Certified bond orders and charges of a six-dot piece of the triangular lattice in the extended Hubbard model

The dots, with one orbital each, lie on a triangular grid:

   1   2
 3   4   5
   6

The nine nearest-neighbour bonds are 1–2, 3–4–5, 1–3, 1–4, 2–4, 2–5, 3–6 and 4–6. The Hamiltonian is H = −t Σ hᵢⱼ + U Σ nᵢ↑nᵢ↓ + Σ Vᵢⱼnᵢnⱼ, where hᵢⱼ = Σσ (c†ᵢσ cⱼσ + h.c.) hops along a bond. Here t = 1 and U = 6, so energies are in units of t. The last sum has each pair of dots once. At r spacings apart, Vᵢⱼ is 1/r rounded to 0.01.

Consider the lowest state of this finite lattice model with six electrons and total spin S = Sᶻ = 0, or the equal mixture if there are several. We bound its expectation values of 12 local operators X, such as h₄₅, n₅, n₄↑n₄↓ and S₁·S₂. A bond's order is ⟨hᵢⱼ⟩/2.

Bounds are rounded outwards (lower ones down, upper ones up, after a tiny safety margin that can shift even round values). Ratios and percentages come from the printed numbers.

The one-electron levels are −3.223, −1, −0.112, 1, 1.527 and 1.809, so six free electrons close a shell below a gap of 1.112. Dot by dot, the frontier orbitals are (0.68, 0.13, 0.13, −0.19, −0.48, −0.48) at −0.112 and (0, 0.50, −0.50, 0, −0.50, 0.50) at 1. A Lanczos vector of spin 0 over 400 determinants shows that the lowest singlet has ⟨H⟩ ≤ 8.9463, against 9.7088 for the best determinant found, a correlation energy of 0.7625. So that singlet's ⟨X⟩ lies between the least and greatest values over all moments that obey its ceiling on ⟨H⟩, make ⟨A†B⟩ a positive semidefinite matrix, and have ⟨A†Z⟩ = 0 for Z = Σnᵢ − 6 and the total Sᶻ and S⁺. They are also invariant under spin rotations and the symmetry (2↔3, 5↔6). A and B run over 1, cᵢσ, nᵢ, nᵢ↑nᵢ↓, cᵢ↑cᵢ↓ and the spins Sᵢ and the families below, together with adjoints, spin-rotated images and i ↔ j.

level | added | moments | ⟨H⟩ ≥ | room under the ceiling | room/correlation energy | seconds for all X
1 | nᵢ↓cᵢ↑ on the 6 dots | 94 | 7.6522 | 1.2941 | 170% | 0.9
2 | c†c and cc on all 15 pairs (the D, Q and G conditions); Sᶻᵢcⱼ↑ + S⁻ᵢcⱼ↓ on the 9 bonds | 358 | 8.6497 | 0.2966 | 39% | 5.1
3 | nᵢcⱼ↑ on the 9 bonds; c†ⱼ↓cᵢ↑cᵢ↓ on the 9 bonds; Sᶻᵢcₖ↑ + S⁻ᵢcₖ↓ on the 6 pairs i, k two bonds apart | 853 | 8.8380 | 0.1083 | 14% | 25
4 | stationarity conditions, ⟨[H, A†B]⟩ = 0, true of any eigenstate, for A and B of the form cᵢ↑ or nᵢ↓cᵢ↑ | 864 | 8.8419 | 0.1044 | 14% | 26

Each end of each interval on ⟨X⟩ has its own verified certificate.

X | free electrons | level 1 | level 2 | level 3 | level 4 | symmetry-averaged trial state
h₁₂ | 1.036 | [−0.26, 1.39] | [0.35, 1.21] | [0.595, 1.120] | [0.631, 1.087] | 0.934
h₁₄ | 0.454 | [−0.80, 1.70] | [−0.24, 1.09] | [−0.081, 0.689] | [0.030, 0.621] | 0.172
h₂₄ | 0.809 | [−0.23, 1.28] | [0.07, 1.04] | [0.162, 0.868] | [0.197, 0.826] | 0.487
h₂₅ | 1.227 | [−0.19, 1.68] | [0.34, 1.18] | [0.487, 0.970] | [0.537, 0.945] | 0.720
h₄₅ | 1.036 | [−0.25, 1.38] | [0.26, 1.21] | [0.545, 1.126] | [0.576, 1.036] | 0.937
h₄₅ − h₁₄ | 0.582 | [−1.57, 1.84] | [−0.71, 1.27] | [−0.062, 1.084] | [0.002, 0.937] | 0.765
n₄ | 0.709 | [0.29, 1.31] | [0.55, 1.10] | [0.687, 1.023] | [0.759, 0.960] | 0.868
n₅ | 1.145 | [0.78, 1.38] | [0.92, 1.23] | [0.977, 1.161] | [1.029, 1.103] | 1.065
n₄↑n₄↓ | 0.126 | [−0.01, 0.37] | [0.004, 0.185] | [0.023, 0.140] | [0.054, 0.104] | 0.075
n₅↑n₅↓ | 0.328 | [−0.01, 0.40] | [0.02, 0.26] | [0.057, 0.202] | [0.085, 0.157] | 0.123
S₁·S₂ | −0.101 | [−0.74, 0.73] | [−0.44, 0.06] | [−0.402, −0.077] | [−0.395, −0.086] | −0.299
S₁·S₄ | −0.019 | [−0.73, 0.73] | [−0.42, 0.19] | [−0.203, 0.151] | [−0.197, 0.144] | 0.065

Level 4 proves that ⟨h₄₅⟩ > ⟨h₁₄⟩ and that the interaction lowers ⟨n₄↑n₄↓⟩. No level proves that the interaction lowers ⟨S₁·S₂⟩, as in the trial state. Subtracting level 4's intervals of h₄₅ and h₁₄ would give [−0.045, 1.006], 1.12 times as wide as bounding the difference itself. Stationarity narrows the intervals by 4% for S₁·S₄ up to 60% for n₅.

A worse trial state raises the ceiling. At level 3 the interval for h₁₄ then grows like this:

ceiling raised by | room | interval | width/√room
0 | 0.1083 | [−0.081, 0.689] | 2.3
0.1 | 0.2083 | [−0.201, 0.914] | 2.4
0.3 | 0.4083 | [−0.379, 1.266] | 2.6
2 | 2.1083 | [−1.265, 1.989] | 2.2

From the first row to the third, the width goes as the room to the power 0.57.